Building Bazley's bound for ¹A₁g, ³Eu and ³A₁g in HeH₄⁴⁺ (centred square, R = 3 bohr)

Two electrons move in the continuum around fixed nuclei: H(1), H(2), H(3) and H(4) go round a square, at a distance R from He at its centre, where R = 3. In atomic units Ĥ = h₁ + h₂ + 1/r₁₂, with h = −∇²/2 − 2/r_He − 1/r_H(1) − 1/r_H(2) − 1/r_H(3) − 1/r_H(4). Energies omit the nuclear repulsion, 4·2/3 + 4·1/4.243 + 2·1/6 ≈ 3.943. The point group is D4h, with He at (0, 0, 0) and H(1) at (3.00, 0, 0) and the others placed by symmetry. In each of the sectors ¹A₁g (totally symmetric), ³Eu (transforming like x) and ³A₁g, the levels are E₀ ≤ E₁ ≤ …, with each multiplet counted once. Which configurations carry the lower bound on E₀?

Bounds are rounded outwards (lower ones down, upper ones up). Gaps and percentages come from the printed numbers.

The states of h below −0.77 are counted by the eigenvalues above 1 of its Birman–Schwinger kernel. Expanding that in 1925 Sturmians, with a bound on the rest, shows that eigenvalue number 31 is at most 0.985, so there are only 30: 6×a₁g + 5×eu + 2×b₁g + 3×a₂u + 2×b₂g + 2×eg + b₂u + b₁u + a₂g. Gaussian orbitals |i⟩ approximate those, and a₂u + b₁g + 2×a₁g + eu more, marked °, allow for correlation. Bounds on their residuals prove h ≥ Σ eᵢ|i⟩⟨i| − 0.77(1 − P), where P projects on all 36. These are the main ones used below, with their radius about the centre of charge, their mean inverse distance from each kind of centre (which shows where they sit) and their e:

orbital | √⟨r²⟩ | ⟨1/r_He⟩ | ⟨1/r_H(1)⟩ | e
1a₁g | 0.868 | 2.00 | 0.33 | −3.336
1eu | 2.55 | 0.49 | 0.40 | −1.940
2a₁g | 2.80 | 0.53 | 0.41 | −1.898
1b₁g | 3.08 | 0.36 | 0.46 | −1.733
1a₂u | 2.2 | 0.60 | 0.30 | −1.679
2eu | 3.0 | 0.50 | 0.40 | −1.375
3a₁g | 3.0 | 0.50 | 0.33 | −1.319
3eu | 4.0 | 0.31 | 0.29 | −1.104
4a₁g | 4.2 | 0.38 | 0.26 | −1.092
5eu | 5.5 | 0.27 | 0.22 | −0.807
6a₁g | 5.3 | 0.27 | 0.21 | −0.794
4a₂u° | 2.9 | 0.91 | 0.28 | −0.625
7a₁g° | 2.8 | 1.83 | 0.31 | −0.577
6eu° | 4.2 | 0.57 | 0.42 | −0.366

Without repulsion a configuration has its bare energy, the sum of its e. A state with an electron outside P is only known to lie above −3.336 − 0.77 = −4.106, a ceiling on every bound from these orbitals. Bazley's projection restores part of the repulsion: by Cauchy–Schwarz, 1/r₁₂ is at least the operator that is (Q r₁₂ Q)⁻¹ on a set Q of configurations and 0 elsewhere, so that replacement lowers every level. A bound is set either by an eigenvalue of the matrix inside Q or by something left outside. Q starts from the lowest configuration. Each later step adds the lowest one outside if that holds the bound down, and otherwise the one that gains most at that step. The first few give a certificate: with their bare energies D on a diagonal and a rounded matrix M ≥ Q r₁₂ Q, completing squares in D + M⁻¹ − x leaves as many negative ones as there are eigenvalues below x. That is done with the exact M⁻¹ and shown rounded, without terms under 0.0005, and rounding M and x can leave it a little below the table's row for the same configurations. The conclusions use each table's last row, and not these short certificates.

¹A₁g has 8·9/2 (a₁g⊗a₁g) + 6·7/2 (eu⊗eu) + 3·4/2 (b₁g⊗b₁g) + 4·5/2 (a₂u⊗a₂u) + 2·3/2 (b₂g⊗b₂g) + 2·3/2 (eg⊗eg) + 1·2/2 (b₂u⊗b₂u) + 1·2/2 (b₁u⊗b₁u) + 1·2/2 (a₂g⊗a₂g) = 82 configurations. From above, 128 correlated Gaussians give −5.5771, which leaves 1.0949 to recover from bare (1a₁g)².

added to Q | its bare energy | bound set by | E₀ ≥ | recovered
(1a₁g)² | −3.336 − 3.336 = −6.672 | Q's matrix | −5.760 | 83.3%
1a₁g 2a₁g | −3.336 − 1.898 = −5.234 | Q's matrix | −5.741 | 85.0%
1a₁g 7a₁g° | −3.336 − 0.577 = −3.913 | Q's matrix | −5.728 | 86.2%
1a₁g 3a₁g | −3.336 − 1.319 = −4.655 | Q's matrix | −5.712 | 87.7%
1a₁g 4a₁g | −3.336 − 1.092 = −4.428 | Q's matrix | −5.698 | 89.0%
1a₁g 6a₁g | −3.336 − 0.794 = −4.130 | Q's matrix | −5.695 | 89.2%
1a₂u 4a₂u° | −1.679 − 0.625 = −2.304 | Q's matrix | −5.693 | 89.4%
all 82 |  | Q's matrix | −5.662 | 92.2%

For the first three, with x = −5.729:

rows of M | rows of M⁻¹, to four decimals | diagonal of D + M⁻¹ − x
1.097  −0.329  −0.188 | 0.9650  0.1240  0.0948 | 0.0220
−0.329  2.751  −0.250 | 0.1240  0.3832  0.0531 | 0.8782
−0.188  −0.250  2.241 | 0.0948  0.0531  0.4601 | 2.2761

The quadratic form is about 2.276(v₃ + 0.042v₁ + 0.023v₂)² + 0.877(v₂ + 0.139v₁)² + 0.0012v₁². Outside Q nothing is below 1a₁g 3a₁g at −4.655, so E₀ ≥ −5.729, against the table's −5.728.

³Eu has 8·6 (a₁g⊗eu) + 6·3 (eu⊗b₁g) + 6·2 (eu⊗b₂g) + 6·1 (eu⊗a₂g) + 4·2 (a₂u⊗eg) + 2·1 (eg⊗b₂u) + 2·1 (eg⊗b₁u) = 96 configurations. From above, 256 correlated Gaussians give −4.8590, which leaves 0.4170 to recover from bare 1a₁g 1eu.

added to Q | its bare energy | bound set by | E₀ ≥ | recovered
1a₁g 1eu | −3.336 − 1.940 = −5.276 | Q's matrix | −4.891 | 92.3%
1a₁g 2eu | −3.336 − 1.375 = −4.711 | Q's matrix | −4.884 | 94.0%
1eu 2a₁g | −1.940 − 1.898 = −3.838 | Q's matrix | −4.881 | 94.7%
1a₁g 3eu | −3.336 − 1.104 = −4.440 | Q's matrix | −4.878 | 95.4%
2a₁g 2eu | −1.898 − 1.375 = −3.273 | Q's matrix | −4.877 | 95.7%
1eu 1b₁g | −1.940 − 1.733 = −3.673 | Q's matrix | −4.876 | 95.9%
1b₁g 2eu | −1.733 − 1.375 = −3.108 | Q's matrix | −4.875 | 96.2%
all 96 |  | Q's matrix | −4.870 | 97.4%

For the first three, with x = −4.882:

rows of M | rows of M⁻¹, to four decimals | diagonal of D + M⁻¹ − x
2.60  −0.65  −0.31 | 0.4108  0.0908  0.0295 | 0.0168
−0.65  2.93  0.03 | 0.0908  0.3614  0.0041 | 0.5324
−0.31  0.03  4.22 | 0.0295  0.0041  0.2391 | 1.2831

The quadratic form is about 1.283(v₃ + 0.023v₁ + 0.003v₂)² + 0.532(v₂ + 0.170v₁)² + 0.0007v₁². Outside Q nothing is below 1a₁g 3eu at −4.440, so E₀ ≥ −4.882, against the table's −4.881.

³A₁g has 8·7/2 (a₁g⊗a₁g) + 6·5/2 (eu⊗eu) + 3·2/2 (b₁g⊗b₁g) + 4·3/2 (a₂u⊗a₂u) + 2·1/2 (b₂g⊗b₂g) + 2·1/2 (eg⊗eg) = 54 configurations. From above, 128 correlated Gaussians give −4.8481, which leaves 0.3859 to recover from bare 1a₁g 2a₁g.

added to Q | its bare energy | bound set by | E₀ ≥ | recovered
1a₁g 2a₁g | −3.336 − 1.898 = −5.234 | Q's matrix | −4.877 | 92.5%
1a₁g 4a₁g | −3.336 − 1.092 = −4.428 | Q's matrix | −4.870 | 94.3%
1a₁g 7a₁g° | −3.336 − 0.577 = −3.913 | Q's matrix | −4.866 | 95.4%
1a₁g 3a₁g | −3.336 − 1.319 = −4.655 | Q's matrix | −4.863 | 96.1%
1eu 2eu | −1.940 − 1.375 = −3.315 | Q's matrix | −4.861 | 96.7%
1eu 6eu° | −1.940 − 0.366 = −2.306 | Q's matrix | −4.860 | 96.9%
1eu 5eu | −1.940 − 0.807 = −2.747 | Q's matrix | −4.859 | 97.2%
all 54 |  | Q's matrix | −4.857 | 97.7%

For the first three, with x = −4.868:

rows of M | rows of M⁻¹, to four decimals | diagonal of D + M⁻¹ − x
2.81  −0.60  −0.20 | 0.3750  0.0696  0.0593 | 0.0090
−0.60  3.99  −0.89 | 0.0696  0.2871  0.1166 | 0.7271
−0.20  −0.89  2.31 | 0.0593  0.1166  0.4830 | 1.4380

The quadratic form is about 1.438(v₃ + 0.041v₁ + 0.081v₂)² + 0.718(v₂ + 0.090v₁)² + 0.0007v₁². Outside Q nothing is below 1a₁g 3a₁g at −4.655, so E₀ ≥ −4.868, against the table's −4.866.

Taking out of the full Q every configuration with an orbital of one symmetry lowers the bounds by:

orbitals | ¹A₁g | ³Eu | ³A₁g
a₁g | 1.010 (to bare (1a₁g)²) | 0.406 (to bare 1a₁g 1eu) | 0.377 (to bare 1a₁g 2a₁g)
eu | 0.013 | 0.406 (to bare 1a₁g 1eu) | 0.005
a₂u | 0.010 | 0.001 | 0.001
b₁g | under 0.001 | 0.002 | under 0.001
b₂g | under 0.001 | 0.001 | under 0.001
eg | under 0.001 | 0.001 | under 0.001
b₂u | under 0.001 | under 0.001 | unused
b₁u | under 0.001 | under 0.001 | unused
a₂g | under 0.001 | under 0.001 | unused

The full bounds took 31 s. In the vector that attains each (uncertified), the slack comes from the projected repulsion and from replacing h by e. Those two parts reach from the unrounded bound up to that vector's own true energy, and so need not add up to the gap to the Gaussians' upper bound. That gap is also given relative to the ionization energy (the ion's ground energy, from a separate trial function, less this level's upper bound: −3.334 + 5.577 = 2.243 for ¹A₁g, −3.334 + 4.859 = 1.525 for ³Eu, −3.334 + 4.848 = 1.514 for ³A₁g).

sector | leading weights | true − projected repulsion | ⟨h₁ + h₂⟩ − bare | gap
¹A₁g | (1a₁g)² 0.949, 1a₁g 2a₁g 0.036, 1a₁g 3a₁g 0.0054 | 1.0207 − 0.9236 = 0.0971 | 0.0084 | 0.0849 (3.8%)
³Eu | 1a₁g 1eu 0.961, 1a₁g 2eu 0.034, 1a₁g 3eu 0.0023 | 0.3908 − 0.3826 = 0.0082 | 0.0037 | 0.0110 (0.72%)
³A₁g | 1a₁g 2a₁g 0.979, 1a₁g 3a₁g 0.0095, 1a₁g 4a₁g 0.0089 | 0.3669 − 0.3617 = 0.0052 | 0.0055 | 0.0089 (0.59%)